Four spinless fermions on a ring with two barriers

Four spinless fermions (ħ = m = 1) move in the continuum on a ring of circumference 4, with −2 ≤ x ≤ 2, in the potential v(x) = χ[−1.25, −0.75] + 2χ[0.5, 1.5], where χ is 1 on its interval and 0 elsewhere. They have the Gaussian repulsion w(r) = exp(−r²) along the chord r = (4/π)|sin(πΔx/4)|. E is the lowest level without flux. What does a flux Φ of half a quantum do?

Bounds, including those on w and one-particle levels, are rounded outwards (lower ones down, upper ones up). Tabulated gaps come from the printed numbers.

The lowest one-particle levels are:
Φ | orbital | free wavenumber | energy to first order in v | certified at least
0 | 1 | 0 | 0 + 0.625 | 0.453
0 | 2, 3 | ±(1/2)π | 1.234 + 0.625 ± 0.431 | 1.396, 2.303
0 | 4, 5 | ±π | 4.935 + 0.625 ± 0.080 | 5.442, 5.747
0 | 6, 7 | ±(3/2)π | 11.103 + 0.625 ± 0.069 | 11.678, 11.811
½ | 1, 2 | ±(1/4)π | 0.308 + 0.625 ± 0.328 | 0.579, 1.006
½ | 3, 4 | ±(3/4)π | 2.776 + 0.625 ± 0.052 | 3.314, 3.620
½ | 5, 6 | ±(5/4)π | 7.711 + 0.625 ± 0.149 | 8.246, 8.473
Dropping w gives E ≥ 0.453 + 1.396 + 2.303 + 5.442 = 9.594, and w ≥ w(4/π) ≥ 0.197 for each of six pairs raises that to 10.776.

A preliminary trial state gives E ≤ 12.06. Bazley's inequality w ≥ P[P(w + c)⁻¹P]⁻¹P − c holds for any projection P and shift c > 0. If P keeps the orbital products with energy under the cutoff 12.06 + 6c, all others stay at or above 12.06, and a finite matrix gives the bound. Projected singly, the pairs in the orbitals (1,2,3,4), even or odd under exchange, would trade means for harmonic means:
pair | number | ⟨w⟩ | 1/⟨1/(w + 0.15)⟩ − 0.15
(1,2) odd | 1 | 0.532 − 0.216 ≈ 0.316 | 0.282
(1,3) odd | 1 | 0.500 − 0.144 ≈ 0.356 | 0.309
(1,4) odd | 1 | 0.522 − 0.039 ≈ 0.483 | 0.426
(2,3) odd | 1 | 0.502 − 0.033 ≈ 0.469 | 0.410
(2,4) odd | 1 | 0.522 − 0.094 ≈ 0.428 | 0.347
(3,4) odd | 1 | 0.519 − 0.112 ≈ 0.407 | 0.336
First order is about 9.594 + 0.316 + 0.356 + 0.483 + 0.469 + 0.428 + 0.407 ≈ 12.053. The cutoff 12.96 keeps two states and gives 11.782. The best trial state's main configurations in the first eight orbitals have these uncertified weights.
orbitals | energy | in that matrix's lowest state | in the best trial state
(1,2,3,4) | 0.453 + 1.396 + 2.303 + 5.442 = 9.594 | 1.0000 | 0.9995
all others | – | under 0.0005 | 0.0005

Rayleigh–Ritz gives upper bounds, and gaps are relative to w's effect, 2.46.
c | cutoff | states | lower | upper | gap | time
0.15 | 12.96 | 2 | 11.78 | 12.06 | 11% | 30 ms
1 | 18.06 | 7 | 12.026 | 12.057 | 1.3% | 40 ms
2 | 24.06 | 21 | 12.0492 | 12.0526 | 0.14% | 40 ms
5 | 42.06 | 105 | 12.05201 | 12.05222 | 0.0085% | 60 ms
10 | 72.06 | 385 | 12.05202 | 12.05222 | 0.0081% | 0.19 s
20 | 132.06 | 1544 | 12.05202 | 12.05222 | 0.0081% | 1.7 s
So 12.05202 ≤ E ≤ 12.05222. Even without w, the enclosures of the orbital energies would leave a gap of 0.00018. The trial state has ⟨Σw⟩ ≈ 2.45 and largest natural occupations 1.000, 1.000, 1.000, 1.000.

The same method encloses the other state.
state | bound without w | main orbitals and weight | lower | upper | minus E
lowest level at Φ = ½ | 8.519 | (1,2,3,4), over 99% | 10.97764 | 10.97780 | [−1.07458, −1.07422]
The flux lowers the ground state by between 1.07422 and 1.07458.

Other repulsions give:
w | ground state at Φ = 0 | at Φ = ½ | shift
0.1 exp(−r²) | [9.84197, 9.84217] | [8.76726, 8.76742] | [−1.07491, −1.07455]
0.25 exp(−r²) | [10.21081, 10.21100] | [9.13613, 9.13630] | [−1.07487, −1.07451]
0.5 exp(−r²) | [10.82508, 10.82528] | [9.75049, 9.75065] | [−1.07479, −1.07443]
1.5 exp(−r²) | [13.27692, 13.27712] | [12.20279, 12.20296] | [−1.07433, −1.07396]